Lower bounds from spin-reflection positivity for a 15-site piece of the square lattice in the attractive Hubbard model

The sites, with one orbital each, lie on a square grid:

 1   2       3   4
 5   6   7   8   9
    10  11  12
    13  14  15

The 20 nearest-neighbour bonds are 1–2, 3–4, 5–6–7–8–9, 10–11–12, 13–14–15, 1–5, 2–6, 3–8, 4–9, 6–10, 7–11, 8–12, 10–13, 11–14 and 12–15. The Hamiltonian is H = −Σ tᵢⱼhᵢⱼ + U Σ nᵢ↑nᵢ↓, where hᵢⱼ = Σσ (c†ᵢσ cⱼσ + h.c.) hops along a bond. The hopping tᵢⱼ is −0.2 on the diagonals 1–6, 2–5, 2–7, 3–7, 3–9, 4–8, 5–10, 6–11, 7–10, 7–12, 8–11, 9–12, 10–14, 11–13, 11–15 and 12–14, and 1 on the other bonds, with U = −2.

E(N) is the lowest energy of this finite lattice model with N electrons. We certify E(4) and its even neighbours.

Bounds are rounded outwards (lower ones down, upper ones up), unless marked ≈. Differences and percentages come from the printed numbers, and errors marked < are rounded up.

Every multiplet of 4 electrons has a state with two of each spin. Its amplitudes form a 105×105 matrix W, indexed by the up and down occupations a and b. H acts as L(W) = TW + WT + D∘W, where T is the one-body operator for two spinless fermions, ∘ multiplies entries and D(a, b) = −2a·b. So D is minus a Gram matrix.

Replacing a Hermitian W by |W| can't raise that term and changes no other, so some lowest state has W₀ ⪰ 0 (Lieb). If W ≻ 0 and L(W) ⪰ eW, then E(4) tr(W₀W) = tr(W₀L(W)) ≥ e tr(W₀W). This matrix form of Barta's bound needs only 105×105 factorizations for 11,025 amplitudes. The one-electron levels are −2.515, −1.952, −1.862, −1.197, −1.180, −0.522, −0.397, −0.200, −0.131, −0.077, 0.957, 1.074, 2.146, 2.405 and 3.449. W = 1 has L(W) = 2T − 4, so the lowest two give e ≈ 2×(−4.467) − 4 = −12.934. The best determinant found gives −9.72447 and a converged Lanczos vector −10.06898. Errors below are measured from the latter, as shares of the correlation energy between the two, 0.34451.

The matrix exp(−βT) is a number-projected BCS state, and multiplying its entries by exp(−gD), a Gutzwiller factor, keeps it positive. With tr W² = 1 and δ = 10⁻⁷ added to the diagonal, the largest e and the Rayleigh quotient bracket E(4) (a dash is below −100):

β | g = 0 | g = 0.05 | g = 0.1 | g = 0.2 | g = 0.3
0.3 | [−11.3, −7.9] | [−11.4, −7.7] | [−11.5, −7.4] | [−11.7, −7.0] | [−11.8, −6.6]
0.5 | [−13.3, −8.8] | [−10.86, −8.7] | [−10.95, −8.5] | [−11.2, −8.1] | [−11.4, −7.6]
0.7 | [−49, −9.36] | [−13.1, −9.30] | [−10.65, −9.20] | [−10.83, −8.8] | [−11.03, −8.4]
1.5 | [–, −9.78] | [−31, −9.87] | [−14.6, −9.91] | [−10.43, −9.85] | [−10.52, −9.59]
3 | [–, −9.73] | [−39, −9.84] | [−22, −9.92] | [−15.4, −9.980] | [−13.3, −9.85]
10 | [–, −9.67] | [−62, −9.78] | [−43, −9.86] | [−32, −9.93] | [−28, −9.85]

The best lower bound here, at β = 1.5 and g = 0.2, errs by 105%, and the best upper bound, at β = 3 and g = 0.2, by 26%. The latter state's own lower bound is worse than that of W = 1. Lanczos vectors grown from W = 1 needn't be positive, so δ is tuned for their lower bounds.

steps | least eigenvalue of W | δ | E(4) ≥ | error | E(4) ≤ | error
4 | −0.03 | 0.1 | −11.04 | 282% | −9.169 | 261%
8 | −0.01 | 0.1 | −10.52 | 131% | −10.008 | 18%
12 | −7×10⁻⁴ | 0.01 | −10.38 | 90% | −10.0618 | 2.1%
16 | −4×10⁻⁴ | 0.01 | −10.27 | 58% | −10.0673 | 0.49%
24 | 6×10⁻⁵ | 3×10⁻⁴ | −10.091 | 6.4% | −10.06896 | 0.0058%
32 | 9×10⁻⁵ | 3×10⁻⁵ | −10.0702 | 0.35% | −10.06898 | <0.003%

After 74 Lanczos steps, W's eigenvalues begin 0.814, 0.476, 0.161, 0.125 and 0.114. With δ = 10⁻⁷ it proves −10.06899 ≤ E(4) ≤ −10.06898, in 0.06 s. Other sectors go the same way.

N | size of W | free electrons | E(N) ≥ | E(N) ≤ | E(N) − E(N − 2)
2 | 15 | −5.030 | −5.4174 | −5.4173 | –
4 | 105 | −8.934 | −10.0690 | −10.0689 | [−4.6517, −4.6515]
6 | 455 | −12.658 | −14.6140 | −14.6139 | [−4.5451, −4.5449]
8 | 1365 | −15.052 | −18.2296 | −18.2295 | [−3.6157, −3.6155]

So at N = 4 the next pair costs 0.1064 to 0.1068 more than the last, against 0.180 for free electrons.